Charge transfer with eight strictly correlated electrons on 9 sites of a square lattice

A finite lattice model has eight electrons, at most two per site. The sites are A (0,0), B (1,0), C (0,1), D (1,1), E (1,2), F (1,3), G (2,3), H (1,4), J (2,4):

  A B
  C D
    E
    F G
    H J

The screened pair energy 120 exp(−r/5)/r is rounded to w = 98, 64, 40, 34, 24, 22, 20, 16, 13, 13, 11 at squared distances r² = 1, 2, 4, 5, 8, 9, 10, 13, 16, 17, 20. A pair on one site has w = 200. For 0 ≤ x ≤ 1 the mean occupations are ρ = A 0.8, B 1.2, C 1.3 − x, D 2 − x, E 1.1, F 0.5, G 0.5, H 0.3 + x, J 0.3 + x. A plan is a mixture of configurations (lists of occupied sites) with these means, and V(x) is the least mean repulsion of any plan.

The pair energies are
    A   B   C   D   E   F   G   H   J
A 200  98  98  64  34  20  16  13  11
B     200  64  98  40  22  20  13  13
C         200  98  64  34  24  20  16
D             200  98  40  34  22  20
E                 200  98  64  40  34
F                     200  98  98  64
G                         200  64  98
H                             200  98
J                                 200

Lower bounds. For a potential u on the sites, let c be the least of repulsion minus summed u over the 2907 configurations. Averaging over a plan gives V(x) ≥ c + Σ u_i ρ_i(x), a line of slope u_H + u_J − u_C − u_D. Each u below is optimal at the stated x, and a configuration that attains c is in brackets.
1. At x = 0, u = (295, 407, 476, 582, 428, 182, 112, 24, 0) has c = 2152 − 3358 = −1206 (ABCCDDEG) and Σuρ = 3132.2 − 1034x, so V ≥ 1926.2 − 1034x.
2. At x = 1, u = (0, 112, 57, 205, 183, 113, 57, 123, 103) has c = 1432 − 896 = 536 (ABCDEFHJ) and Σuρ = 972.6 − 36x, so V ≥ 1508.6 − 36x.
3. Lines 1 and 2 cross at x ≈ 0.42, where u = (88, 202, 174, 324, 250, 114, 60, 8, 0) has c = 1746 − 1476 = 270 (ABCDDEFJ) and Σuρ = 1551.4 − 490x, so V ≥ 1821.4 − 490x.
4. Lines 1 and 3 cross at x ≈ 0.19, where u = (213, 359, 394, 508, 406, 184, 110, 28, 0) has c = 1746 − 2572 = −826 (ABCDDEFJ) and Σuρ = 2731.4 − 874x, so V ≥ 1905.4 − 874x.
5. Lines 2 and 3 cross at x ≈ 0.69, where u = (44, 158, 124, 274, 250, 114, 60, 8, 0) has c = 1626 − 1168 = 458 (ABCDEEGH) and Σuρ = 1298.4 − 390x, so V ≥ 1756.4 − 390x.
6. Lines 1 and 4 cross at x = 0.13, where u = (261, 407, 442, 556, 406, 184, 110, 28, 0) has c = 1746 − 2812 = −1066 (ABCDDEFJ) and Σuρ = 2985.8 − 970x, so V ≥ 1919.8 − 970x.
7. Lines 3 and 4 cross at x ≈ 0.22, where u = (88, 206, 242, 328, 254, 116, 62, 8, 0) has c = 1746 − 1562 = 184 (ABCDDEFJ) and Σuρ = 1659 − 562x, so V ≥ 1843 − 562x.

Upper bounds. At both ends, and wherever the highest line changes, a plan attains it:
x = 0: 0.3 ABCDDEFJ + 0.3 ABCDDEGH + 0.2 BBCCDDEF + 0.1 ABCCDDEG + 0.1 ABCDDEEG costs 0.3·1746 + 0.3·1700 + 0.2·2334 + 0.1·2152 + 0.1·2104 = 1926.2.
Lines 1 and 6, x = 6.4/64 = 0.1: 0.4 ABCDDEFJ + 0.4 ABCDDEGH + 0.1 BBCCDDEF + 0.1 BBCCDEEG costs 0.4·1746 + 0.4·1700 + 0.1·2334 + 0.1·2110 = 1822.8.
Lines 6 and 4, x = 14.4/96 = 0.15: 0.4 ABCDDEFJ + 0.4 ABCDDEGH + 0.05 BBCCDEEG + 0.05 BBCCDEEH + 0.05 BBCCDEFG + 0.05 BBCDDEFJ costs 0.4·1746 + 0.4·1700 + 0.05·2110 + 0.05·2028 + 0.05·1888 + 0.05·1892 = 1774.3.
Lines 4 and 7, x = 62.4/312 = 0.2: 0.5 ABCDDEFJ + 0.3 ABCDDEGH + 0.1 BBCCDEGH + 0.1 BBCDEEGH costs 0.5·1746 + 0.3·1700 + 0.1·1732 + 0.1·1744 = 1730.6.
Lines 7 and 3, x = 21.6/72 = 0.3: 0.4 ABCDDEFJ + 0.3 ABCDDEGH + 0.1 ABCDEEGH + 0.1 BBCDEFHJ + 0.1 BBCDEGHJ costs 0.4·1746 + 0.3·1700 + 0.1·1626 + 0.1·1544 + 0.1·1490 = 1674.4.
Lines 3 and 5, x = 65/100 = 0.65: 0.35 ABDDEFHJ + 0.3 ABCDEGHJ + 0.1 BBCDEFHJ + 0.1 BBCDEGHJ + 0.05 ABCDEEGH + 0.05 ABCDEEHJ + 0.05 ABCDEFGJ costs 0.35·1580 + 0.3·1376 + 0.1·1544 + 0.1·1490 + 0.05·1626 + 0.05·1566 + 0.05·1482 = 1502.9.
Lines 5 and 2, x = 247.8/354 = 0.7: 0.4 ABCDEGHJ + 0.3 ABDDEFHJ + 0.2 BBCDEFHJ + 0.1 ABDEEGHJ costs 0.4·1376 + 0.3·1580 + 0.2·1544 + 0.1·1502 = 1483.4.
x = 1: 0.3 ABDEFHJJ + 0.3 ABDEGHHJ + 0.2 BBCDEFHJ + 0.1 ABCDEGHJ + 0.1 ABDEEGHJ costs 0.3·1478 + 0.3·1442 + 0.2·1544 + 0.1·1376 + 0.1·1502 = 1472.6.
Mixing neighbouring plans attains it in between, so V is exact throughout. Its greatest sag below its end-to-end chord is 128.46, and relative to that the largest gap was 96% with 2 lines, 7.8% with 3 and 4.6% with 4 to 6.

At a kink two potentials are optimal, so their difference stops a combination of counts n from fluctuating:
x | slope | in every optimal plan
0.1 | −1034 → −970 | 19n(H) + 18n(F) + 17n(BJ) + 16n(G) + 6n(E) + 4n(D) = 66, and also n(AC) = 2
0.15 | −970 → −874 | n(ABCD) = 5
0.2 | −874 → −562 | 152n(J) + 132n(H) + 104n(G) + 84n(F) + 27n(A) − n(B) − 28n(D) = 206, and also n(BD) = 3
0.3 | −562 → −490 | 2n(AHJ) + n(FG) − 32n(C) = −27, and also n(C) = 1
0.65 | −490 → −390 | 25n(CD) + 22n(AB) = 94
0.7 | −390 → −36 | 182n(H) + 170n(J) + 66n(F) + 64n(G) + 23n(A) + 21n(B) − 2n(D) = 458, and also n(H) = 1
For any bias b between −390 and −36, V(x) − bx is least at x = 0.7.